Raising a 2-RDM bound without knowing the answer: 6 electrons in 6 orbitals of the molecule CC(S)S with its C1–C2 bond stretched to 3.90 Å

The molecule C₂H₆S₂ (SMILES CC(S)S, with its heavy atoms numbered from the left), with its C1–C2 bond stretched from 1.51 to 3.90 Å. Bond lengths in Å: C2–S4 1.83; C1–H6 1.09. We keep 6 electrons in 6 localized RHF/6-31G orbitals, and freeze the other 44. Filled in the mean field: 1 = σ(C2–S4), 2 = σ(C1–H6), 3 = σ(C1–C2). Empty: 4 = σ*(C2–S4), 5 = σ*(C1–C2), 6 = σ*(C1–H6).

H = Σ h_pq E_pq + ½ Σ (pq|rs)(E_pq E_rs − δ_qr E_ps), where E_pq = a_p†a_q + b_p†b_q, and a and b annihilate up and down electrons. Our bounds are for this finite model, defined by these rounded integrals, with h_pq = h_qp, (pq|rs) = (qp|rs) = (rs|pq) and all others zero. Repulsion integrals under 10 were replaced by their mean field. All energies are in millihartree.
h11 = −2074, h22 = −2121, h33 = −1879, h44 = −1417, h55 = −1697, h66 = −1242, h12 = −2, h13 = −173, h14 = −181, h15 = 17, h16 = 19, h23 = 2, h26 = −70, h34 = −66, h35 = 48, h36 = −37, h45 = 18, h56 = −68
(11|11) = 539, (11|22) = 130, (11|33) = 317, (11|44) = 492, (11|55) = 260, (11|66) = 128, (22|22) = 686, (22|33) = 241, (22|44) = 115, (22|55) = 328, (22|66) = 632, (33|33) = 416, (33|44) = 325, (33|55) = 353, (33|66) = 236, (44|44) = 495, (44|55) = 261, (44|66) = 114, (55|55) = 371, (55|66) = 320, (66|66) = 632
(13|13) = 31, (14|14) = 126, (15|15) = 23, (23|23) = 12, (25|25) = 23, (26|26) = 157, (34|34) = 22, (35|35) = 158, (45|45) = 16, (56|56) = 17
(11|13) = 68, (11|14) = 31, (11|15) = 47, (11|34) = 34, (11|35) = −102, (11|56) = 10, (22|13) = −35, (22|15) = −51, (22|16) = −10, (22|23) = −11, (22|35) = 130, (22|36) = 26, (33|13) = 23, (33|14) = 85, (33|23) = 10, (33|26) = 35, (33|34) = 11, (33|35) = −88, (44|13) = 59, (44|14) = 51, (44|15) = 47, (44|34) = 28, (44|35) = −122, (44|36) = −10, (44|56) = 11, (55|14) = 53, (55|15) = −25, (55|23) = 10, (55|26) = 69, (55|35) = 12, (66|13) = −34, (66|15) = −50, (66|23) = −13, (66|26) = −20, (66|35) = 126, (66|36) = 24, (66|56) = −10
(13|14) = 14, (13|26) = −10, (13|34) = 21, (13|35) = −39, (13|45) = −10, (14|34) = 13, (14|35) = −49, (14|45) = 22, (15|26) = −14, (15|35) = −33, (23|25) = 16, (23|26) = 15, (23|56) = 10, (25|56) = 16, (26|35) = 39, (26|36) = −10, (34|45) = −11, (35|36) = 10, (35|56) = −11, (36|56) = 10

We want a good lower bound on the energy E of the lowest singlet, and will compare with a trial state only at the end. The variational 2-RDM (two-electron reduced density matrix) lower bound, or bootstrap, is a semidefinite program. Its unknowns are the one- and two-body moments (expectation values), and it minimizes ⟨H⟩ under conditions that the true state meets. The moments that it finds, the minimizer, need not be those of any state. They can be taken real, and averaged over spin rotations. We start with the sum rules ⟨N⟩ = 6, ⟨E_pq N⟩ = 6⟨E_pq⟩ and ⟨S²⟩ = 0, and with ⟨O†O⟩ ≥ 0 for every O that removes two electrons (the P condition), adds two (Q) or moves one (G). At each step we try further conditions, going on to larger ones, up to a limit, if none gains much. We shortlist them by their results, and from that list keep the cheapest that gains at least nine tenths as much as the best.

For orbital 1, say, α1 = a1†a1, β1 = b1†b1, α1′ = 1 − α1, n1 = E11, m1 = 2 − n1, S1 is its spin, and z1, s1 and d1 project on zero, single and double occupation. Numbers are computed in floating point unless they are called proved. Proved bounds are rounded outwards. Unproved energies and gains can be off by 1 in their last digit, as we round them so that they add up. Working uses the printed numbers, an expectation value given without working uses the unrounded moments, and a 0 may be a small number rounded.

Step 1. P, Q and G give −7955.161. We show a few of the moments, rounded, in units of 10⁻⁴.
moment | meaning | minimizer
n5 | electrons in σ*(C1–C2) | 3538
m3 | holes in σ(C1–C2) | 3247
m1 | holes in σ(C2–S4) | 558
m3n5 | holes in σ(C1–C2) times electrons in σ*(C1–C2) | 6272
m1n5 | holes in σ(C2–S4) times electrons in σ*(C1–C2) | 767
m1n4 | holes in σ(C2–S4) times electrons in σ*(C2–S4) | 464
S1·S3 | spin correlation of σ(C2–S4) and σ(C1–C2) | −203
S3·S5 | spin correlation of σ(C1–C2) and σ*(C1–C2) | −135
S1·S4 | spin correlation of σ(C2–S4) and σ*(C2–S4) | −33
E53² | a pair from σ(C1–C2) to σ*(C1–C2) | −6682
E51E53 | electrons from σ(C2–S4) to σ*(C1–C2) and from σ(C1–C2) to σ*(C1–C2) | 1990
E41² | a pair from σ(C2–S4) to σ*(C2–S4) | −1941

Erdahl's T1 condition is ⟨O†O + OO†⟩ ≥ 0 for any sum O of products of three annihilators. The three-body terms cancel. T2 is like T1, but for products of a creator followed by two annihilators. The negative eigenvalues of the whole T1 matrix, over spin orbitals, add up to −1542 in those units, with most weight on products of the orbitals 256 (20%), 134 (17%), 135 (9%) and 246 (7%). Those of T2 add up to −6871, led by 3†26 (6%), 5†14 (5%), 5†35 (3%) and 3†35 (3%).

To find the numbered tests, we scan thousands of simple inequalities at the minimizer, and pick a few that it breaks, favouring short ones with a large estimated gain.

(1) An odd number of electrons in σ(C1–H6), σ*(C1–C2) and σ*(C1–H6) leaves a net spin. With Y = m2 − n5 − n6 + 1 and T = S2 + S5 + S6, Y + 2Tz is odd, so its square is at least 1, and averaging over rotations gives 3Y² + 4T² ≥ 3.
⟨Y²⟩ = ⟨1 + 3 m2 − n5 − n6 + 2 z2 + 2 d5 + 2 d6 − 2 m2n5 − 2 m2n6 + 2 n5n6⟩ = 10000 + 3(225) − 3538 − 231 + 2(100) + 2(1663) + 2(97) − 2(266) − 2(412) + 2(163) = 9596
⟨T²⟩ = ⟨¾ s2 + ¾ s5 + ¾ s6 + 2 S2·S5 + 2 S2·S6 + 2 S5·S6⟩ = ¾(25) + ¾(211) + ¾(37) + 2(9) + 2(−11) + 2(−24) ≈ 153
⟨3Y² + 4T² − 3⟩ = 3(9596) + 4(153) − 30000 = −600, which is impossible.

T2′ extends T2 by letting each of its two squares add its own single annihilators, on any of the same orbitals, to O.
(2) This tests the amplitude for moving an electron from σ(C1–C2) to σ*(C1–H6) with the T2′ operators u = E36a2, v = n4a2 and w = m1a2, writing (u,v) for ⟨u†v + vu†⟩.
(u,u) = ⟨m2 − ½ m2m3 − ½ m2n6 + ½ m3n6 − 2 S3·S6⟩ = 225 − ½(251) − ½(412) + ½(176) − 2(4) = −26.5, which is already impossible
(v,v) = ⟨n4 + 2 d4⟩ = 260 + 2(108) = 476
(w,w) = ⟨m1 + 2 z1⟩ = 558 + 2(121) = 800
(u,v) = ⟨E63n4⟩ = 94
(u,w) = ⟨E63m1⟩ = 14
(v,w) = ⟨m1n4⟩ = 464
For O = 5u − 2v + w, (O,O) = 25(−26.5) + 4(476) + 800 − 20(94) + 10(14) − 4(464) = −1554.5, which is impossible.

Braces limit O to some orbitals. Three sets in braces give the orbitals for each of O's three factors. Doublet or quartet limits O to that spin. We can ask that a few orbitals have a positive reduced density matrix, with only the electron numbers and spins that the other orbitals can complete. Its higher moments are new unknowns, shared with any other condition on those orbitals.
A condition's cost is its number of Lagrange multipliers: one for an equation or inequality, and r(r + 1)/2 for each spin block with r rows, which makes 2034 for P, Q and G. Its least eigenvalue is that of its matrix at the current minimizer, in the moments' units, with a row for each distinct product of operators. Its gain is the rise in the bound when we add it and solve again. A density matrix has a row for each allowed state. Higher moments are chosen to make the least eigenvalue as large as possible, even where kept conditions share them.
To search for good orbitals for a type of condition, we estimate the gains of many choices, solve with up to three of the most promising, and list the best. Other candidates may just take the orbitals of a numbered test. In all we solve with 19 conditions, and list 9.
condition | cost | least eigenvalue | gain
(2) alone | 1 | – | 0.103
(1) alone | 1 | – | 0.137
(2) with any coefficients | 6 | −54 | 0.113
(1) for every choice of orbitals | 20 | – | 0.138
T1 on {2,5,6} | 37 | −31 | 0.434
T1 on {6}{2,3}{3,5,6} | 51 | −33 | 0.398
quartet T1 on {1,2,3,5,6} | 55 | −32 | 0.398
T2′ on {1,4} | 81 | −1.7 | 0.006
density matrix of {2,5,6} | 105 | −2.3 | 0.826
We keep the density matrix of {2,5,6}, and the bound rises to −7954.335.

Step 2. From here on we mostly pick moments that have changed a lot, or that a test below depends on.
moment | meaning | last minimizer | minimizer
m2 | holes in σ(C1–H6) | 225 | 213
m2m3 | holes in σ(C1–H6) times holes in σ(C1–C2) | 251 | 168
m2n5 | holes in σ(C1–H6) times electrons in σ*(C1–C2) | 266 | 160
S1·S4 | spin correlation of σ(C2–S4) and σ*(C2–S4) | −33 | −34
E53 | an electron from σ(C1–C2) to σ*(C1–C2) | 914 | 955

The negative eigenvalues of T1 add up to −1615, led by 134 (9%), 135 (9%), 256 (9%) and 246 (7%). Those of T2 add up to −7590, led by 5†14 (3%), 5†35 (3%), 3†26 (3%) and 3†35 (2%).

(3) W = 2 S1·S4 + S4·S5 vanishes unless σ*(C2–S4) has an unpaired electron. If only orbital 1 has one too, W ≥ −3/2, and if only 5 has, W ≥ −¾. If both have, W is ¾ in the quartet and −¾ ± ½√3 in the doublets. So, rounding down, W ≥ −(13/8) s4.
⟨(13/8) s4 + 2 S1·S4 + S4·S5⟩ = (13/8)(46) + 2(−34) + (−14) = −7.25, which is impossible.

(4) This tests the amplitude for moving an electron from σ(C2–S4) to σ*(C1–H6) with the T1 operators u = a2a5a6, v = a2a4a6 and w = a1a2a5.
(u,u) = ⟨α2α5α6 + α2′α5′α6′⟩ = ⟨½ m2 − ¼ m2n5 − ¼ m2n6 + ¼ n5n6 + ⅓ S2·S5 + ⅓ S2·S6 + ⅓ S5·S6⟩ = 0
(v,v) = ⟨α2α4α6 + α2′α4′α6′⟩ = ⟨½ m2 − ¼ m2n4 − ¼ m2n6 + ¼ n4n6 + ⅓ S2·S4 + ⅓ S2·S6 + ⅓ S4·S6⟩ = −1, which is already impossible
(w,w) = ⟨α1α2α5 + α1′α2′α5′⟩ = ⟨½ n5 + ¼ m1m2 − ¼ m1n5 − ¼ m2n5 + ⅓ S1·S2 + ⅓ S1·S5 + ⅓ S2·S5⟩ = 1589
(u,v) = ⟨−a5†a4α2′ + a5†a4α6⟩ = ⟨−⅙ E54m2 + ⅙ E54n6 − ⅙ E52E24 − ⅙ E64E56⟩ = 9
(u,w) = ⟨−a6†a1α2′ + a6†a1α5⟩ = ⟨−⅙ E61m2 + ⅙ E61n5 − ⅙ E62E21 − ⅙ E51E65⟩ = −136
(v,w) = ⟨−a4†a6†a5a1⟩ = ⟨−⅙ E41E65 + ⅙ E61E45⟩ = −19
For O = 19u − 10v + w, (O,O) = 361(0) + 100(−1) + 1589 − 380(9) + 38(−136) − 20(−19) = −6719, which is impossible.

Occupation probabilities are only the diagonal of a density matrix: each pattern of up and down electrons on the orbitals gets a nonnegative probability.
We solve with 16 conditions, and list 9.
condition | cost | least eigenvalue | gain
(3) alone | 1 | – | 0.012
(4) with any coefficients | 6 | −16 | 0.174
occupation probabilities of {1,3,5} | 36 | −0.09 | 0.001
T1 on {2,5,6} | 37 | 0 | 0.000
T1 on {2}{1,6}{4,5} | 46 | −16 | 0.192
T2′ on {1,4} | 81 | −1.4 | 0.004
density matrix of {1,4,5} | 105 | −2.5 | 0.441
T1 on {1,3,4}{1,3,4}{1,4,5} | 163 | −31 | 0.791
quartet T1 | 210 | −28 | 0.405
The last addition has cut the gain of T1 on {2,5,6} from 0.434 to 0.000. We keep T1 on {1,3,4}{1,3,4}{1,4,5}, and the bound rises to −7953.544.

Step 3.
moment | meaning | last minimizer | minimizer
m1m2 | holes in σ(C2–S4) times holes in σ(C1–H6) | 221 | 161
m2n4 | holes in σ(C1–H6) times electrons in σ*(C2–S4) | 250 | 180
n4n6 | electrons in σ*(C2–S4) times electrons in σ*(C1–H6) | 211 | 168
E53 | an electron from σ(C1–C2) to σ*(C1–C2) | 955 | 961
E63n4 | an electron from σ(C1–C2) to σ*(C1–H6), times electrons in σ*(C2–S4) | 101 | 118

The negative eigenvalues of T1 add up to −1090, led by 135 (10%), 246 (8%), 356 (8%) and 124 (8%). Those of T2 add up to −4947, led by 3†26 (3%), 2†35 (3%), 5†35 (3%) and 5†26 (3%).

(5) This tests the amplitude for moving an electron from σ(C1–C2) to σ*(C1–H6) with the T1 operators u = a2b4a6, v = a2a3b4 and w = a3b4a6.
(u,u) = ⟨α2β4α6 + α2′β4′α6′⟩ = ⟨½ m2 − ¼ m2n4 − ¼ m2n6 + ¼ n4n6 − ⅓ S2·S4 + ⅓ S2·S6 − ⅓ S4·S6⟩ = 4
(v,v) = ⟨α2α3β4 + α2′α3′β4′⟩ = ⟨½ n4 + ¼ m2m3 − ¼ m2n4 − ¼ m3n4 + ⅓ S2·S3 − ⅓ S2·S4 − ⅓ S3·S4⟩ = 73
(w,w) = ⟨α3β4α6 + α3′β4′α6′⟩ = ⟨½ m3 − ¼ m3n4 − ¼ m3n6 + ¼ n4n6 − ⅓ S3·S4 + ⅓ S3·S6 − ⅓ S4·S6⟩ = 1578
(u,v) = ⟨a6†a3α2′ − a6†a3β4⟩ = ⟨⅙ E63m2 − ⅓ E63n4 + ⅙ E62E23 − ⅙ E43E64⟩ = −28
(u,w) = ⟨−a3†a2 + a3†a2β4 + a3†a2α6⟩ = ⟨−½ E32 + ⅓ E32n4 + ⅙ E32n6 + ⅙ E42E34 − ⅙ E62E36⟩ = 72
(v,w) = ⟨−a6†a2α3′ + a6†a2β4⟩ = ⟨−⅙ E62m3 + ⅓ E62n4 − ⅙ E63E32 + ⅙ E42E64⟩ = 47
For O = 17u + 6v − w, (O,O) = 289(4) + 36(73) + 1578 + 204(−28) − 34(72) − 12(47) = −3362, which is impossible.

Three-positivity is ⟨O†O⟩ ≥ 0 for every O with terms of degree one and three, with the three-body moments as new unknowns.
We solve with 25 conditions, and list 11.
condition | cost | least eigenvalue | gain
(5) with any coefficients | 6 | −10 | 0.027
T1 on {4}{2,3}{3,6} | 34 | −14 | 0.028
occupation probabilities of {1,4,6} | 36 | −0.04 | 0.000
density matrix of {2,3,5} | 105 | −2.2 | 0.079
density matrix of {1,4,5} | 105 | −0.49 | 0.073
quartet T1 | 210 | −19 | 0.211
T1 on {2,3,5,6} | 220 | −26 | 0.293
T2′ on {2,3,5} | 606 | −23 | 0.049
T1 on {1,2,3,5,6} | 875 | −40 | 0.653
three-positivity on {2,3,5} | 1094 | −12 | 0.054
T2′ on {1,2,3,5}†{2,6}{2,3,5} | 1695 | −24 | 0.394
We keep T1 on {1,2,3,5,6}, and the bound rises to −7952.891.

Step 4.
moment | meaning | last minimizer | minimizer
m1m2 | holes in σ(C2–S4) times holes in σ(C1–H6) | 161 | 69
m2n4 | holes in σ(C1–H6) times electrons in σ*(C2–S4) | 180 | 74
n4n6 | electrons in σ*(C2–S4) times electrons in σ*(C1–H6) | 168 | 78
E13E54 | electrons from σ(C1–C2) to σ(C2–S4) and from σ*(C2–S4) to σ*(C1–C2) | 377 | 340
E53E63 | electrons from σ(C1–C2) to σ*(C1–C2) and from σ(C1–C2) to σ*(C1–H6) | −446 | −497

The negative eigenvalues of T1 add up to −414, led by 345 (9%), 134 (9%), 135 (9%) and 145 (9%). Those of T2 add up to −1906, led by 5†35 (4%), 3†35 (4%), 4†35 (4%) and 5†14 (4%).

We solve with 11 conditions, and list 5.
condition | cost | least eigenvalue | gain
occupation probabilities of {1,3,4} | 36 | 0.01 | 0.000
T2′ on {1,4,5} | 606 | −2.8 | 0.022
T1 on {1,3,4,5,6} | 875 | −16 | 0.296
T2′ on {1,2,3,5}†{2,6}{2,3,5} | 1695 | −1.5 | 0.032
all of T1 | 2695 | −24 | 0.435
We keep all of T1, and the bound rises to −7952.456.

Step 5.
moment | meaning | last minimizer | minimizer
m3n4 | holes in σ(C1–C2) times electrons in σ*(C2–S4) | 155 | 108
n4n5 | electrons in σ*(C2–S4) times electrons in σ*(C1–C2) | 143 | 96
n4n6 | electrons in σ*(C2–S4) times electrons in σ*(C1–H6) | 78 | 49
E53E14 | electrons from σ(C1–C2) to σ*(C1–C2) and from σ*(C2–S4) to σ(C2–S4) | −447 | −419
E62E53 | electrons from σ(C1–H6) to σ*(C1–H6) and from σ(C1–C2) to σ*(C1–C2) | −758 | −791

The whole T1 matrix has hardly any negative part. The negative eigenvalues of T2 add up to −321, led by 5†35 (17%), 3†35 (14%), 4†14 (5%) and 6†26 (3%).

We solve with 8 conditions, and list 4.
condition | cost | least eigenvalue | gain
density matrix of {1,3,4,5} | 860 | −0.08 | 0.096
T1 on {1,3,4,5,6} | 875 | 0 | 0.000
T2′ on {1,3,4,5} | 2928 | −3.3 | 0.053
T2′ on {1,3,4,5,6}†{3,5,6}{1,2,3,5} | 7363 | −19 | 0.325
We keep T2′ on {1,3,4,5,6}†{3,5,6}{1,2,3,5}, and the bound rises to −7952.131.

Step 6.
moment | meaning | last minimizer | minimizer
m1m2 | holes in σ(C2–S4) times holes in σ(C1–H6) | 49 | 26
m1n6 | holes in σ(C2–S4) times electrons in σ*(C1–H6) | 53 | 29
n4n6 | electrons in σ*(C2–S4) times electrons in σ*(C1–H6) | 49 | 23
E31 | an electron from σ(C2–S4) to σ(C1–C2) | 964 | 979
E62E35 | electrons from σ(C1–H6) to σ*(C1–H6) and from σ*(C1–C2) to σ(C1–C2) | 393 | 323

The negative eigenvalues of T2 add up to −130, led by 5†35 (13%), 3†35 (11%), 4†14 (7%) and 6†26 (4%).

We solve with 9 conditions, and list 5.
condition | cost | least eigenvalue | gain
density matrix of {1,3,4,5} | 860 | −0.07 | 0.102
T2′ on {1,3,4,5} | 2928 | −2.9 | 0.057
three-positivity on {1,3,4,5} | 5732 | −3.2 | 0.099
T2′ on {2,3,4,5,6} | 10455 | −7.9 | 0.125
T2′ on {1,2,3,4,5,6}†{1,3,6}{2,3,4,5} | 13536 | −11 | 0.230
We keep T2′ on {1,2,3,4,5,6}†{1,3,6}{2,3,4,5}, and the bound rises to −7951.901.

We stop here, as the conditions' gains have become small next to their total so far.

How much is still missing? The bound has risen by 3.260, while the sum of T2's negative eigenvalues, in units of 10⁻⁴, has gone from −6871 to −30. But that sum can't see what T2 itself misses, so a small one doesn't mean a small gap. To know, we need an upper bound.
A configuration lists the number of electrons in each orbital. The upper bound comes from a trial state, here the lowest singlet eigenvector, at −7951.646. Its main configurations, with their weights rounded down, are 222000 79.4%, 220020 13.3%, 121020 2.6%, 221010 1.7%, 022200 0.70%, 202002 0.64%. So the gap was 3.515 and is now 0.255, with 93% of it closed.

These six additions cost 24737. Leaving out each addition in turn would lose 0.003, 0.000, 0.000, 0.028, 0.001 and 0.230. So T1 on {1,2,3,5,6}, for one, could now be dropped. For comparison, P, Q and G would leave 0.818 with all of T1 at a cost of 2695, or 0.048 with all of T2′ at a cost of 30201.

For the conditions that we kept, the Lagrange multipliers write H as a constant plus terms with nonnegative expectation values (a sum-of-squares certificate, too long to print). Rounding them and the trial state, checking in exact arithmetic and rounding the result outwards proves −7951.902 ≤ E ≤ −7951.646.
Evaluating the certificate in the trial state shows where the remaining gap is, rounded so as to add up: 0.013 in P, 0.020 in Q, 0.102 in G, 0.003 in the density matrix of {2,5,6}, 0.019 in all of T1, 0.003 in T2′ on {1,3,4,5,6}†{3,5,6}{1,2,3,5} and 0.095 in T2′ on {1,2,3,4,5,6}†{1,3,6}{2,3,4,5}. The other conditions have under 0.001 each.